Three bosons on a ring with a lattice of two wells

Three bosons (ħ = m = 1) move in the continuum on a ring of circumference 16, with −8 ≤ x ≤ 8, in the potential v(x) = −2 cos(πx/4). They have the Gaussian repulsion w(r) = exp(−4r²) along the chord r = (16/π)|sin(πΔx/16)|. E is the lowest level without flux. What does a flux Φ of half a quantum do?

Bounds, including those on one-particle levels, are rounded outwards (lower ones down, upper ones up). Gaps come from the printed numbers.

The lowest one-particle levels are:
Φ | orbital | free wavenumber | energy to first order in v | certified at least
0 | 1 | 0 | 0 + 0 | −1.465
0 | 2, 3 | ±(1/8)π | 0.077 + 0 ± 1.000 | −1.465, −0.438
0 | 4, 5 | ±(1/4)π | 0.308 + 0 ± 0 | −0.438, 0.490
½ | 1, 2 | ±(1/16)π | 0.019 + 0 ± 0 | −1.465, −1.465
Dropping w gives E ≥ −3 × 1.465 = −4.395.

A preliminary trial state gives E ≤ −4.08. Bazley's inequality w ≥ P[P(w + c)⁻¹P]⁻¹P − c holds for any projection P and shift c > 0. If P keeps the orbital products with energy under the cutoff −4.08 + 3c, all others stay at or above −4.08, and a finite matrix gives the bound. Projected singly, the pairs in the orbitals (1,1,1), even or odd under exchange, would trade means for harmonic means:
pair | number | ⟨w⟩ | 1/⟨1/(w + 0.2)⟩ − 0.2
(1,1) even | 3 | 0.170 | 0.053
First order is about −4.395 + 3 × 0.170 ≈ −3.885. The cutoff −3.48 keeps four states and gives −4.249. The best trial state's main configurations in the first eight orbitals have these uncertified weights.
orbitals | energy | in that matrix's lowest state | in the best trial state
(1,1,1) | −3 × 1.465 = −4.395 | 0.7500 | 0.7395
(1,2,2) | −1.465 − 2 × 1.465 = −4.395 | 0.2500 | 0.2467
(2,2,5) | −2 × 1.465 + 0.490 = −2.440 | left out | 0.0030
(1,1,5) | −2 × 1.465 + 0.490 = −2.440 | left out | 0.0030
(2,3,4) | −1.465 − 0.438 − 0.438 = −2.341 | left out | 0.0027
(1,4,4) | −1.465 − 2 × 0.438 = −2.341 | left out | 0.0013
(1,3,3) | −1.465 − 2 × 0.438 = −2.341 | left out | 0.0013
all others | – | under 0.0005 | 0.0025

Rayleigh–Ritz gives upper bounds, and gaps are relative to w's effect, 0.306.
c | cutoff | states | lower | upper | gap | time
0.2 | −3.48 | 4 | −4.25 | −4.05 | 65% | 20 ms
0.5 | −2.58 | 10 | −4.19 | −4.05 | 46% | 30 ms
1 | −1.08 | 43 | −4.131 | −4.078 | 17% | 30 ms
2 | 1.92 | 168 | −4.103 | −4.085 | 5.9% | 50 ms
3 | 4.92 | 480 | −4.0946 | −4.0878 | 2.2% | 0.16 s
5 | 10.92 | 1350 | −4.0908 | −4.0889 | 0.62% | 1.6 s
At the fixed cutoff 4.92, c = 0.15 gives −4.1463, c = 1.5 gives −4.1002, c = 3 gives −4.0946 and c = 3.3 gives only the omitted states' 4.92 − 3 × 3.3 = −4.98. Altogether −4.0908 ≤ E ≤ −4.0889.

The same method encloses the other state.
state | bound without w | main orbitals and weight | lower | upper | minus E
lowest level at Φ = ½ | −4.395 | degenerate | −4.0907 | −4.0889 | [−0.0018, 0.0019]
These enclosures do not resolve the ground state's shift, though the diamagnetic inequality says that it cannot be negative.

Other repulsions give:
w | ground state at Φ = 0 | at Φ = ½ | shift
0.1 exp(−4r²) | [−4.36050, −4.36038] | [−4.36049, −4.36038] | [−0.00011, 0.00012]
0.25 exp(−4r²) | [−4.31180, −4.31118] | [−4.31179, −4.31117] | [−0.00061, 0.00063]
0.5 exp(−4r²) | [−4.2348, −4.2324] | [−4.2347, −4.2324] | [−0.0023, 0.0024]
1.5 exp(−4r²) | [−3.973, −3.959] | [−3.973, −3.959] | [−0.014, 0.014]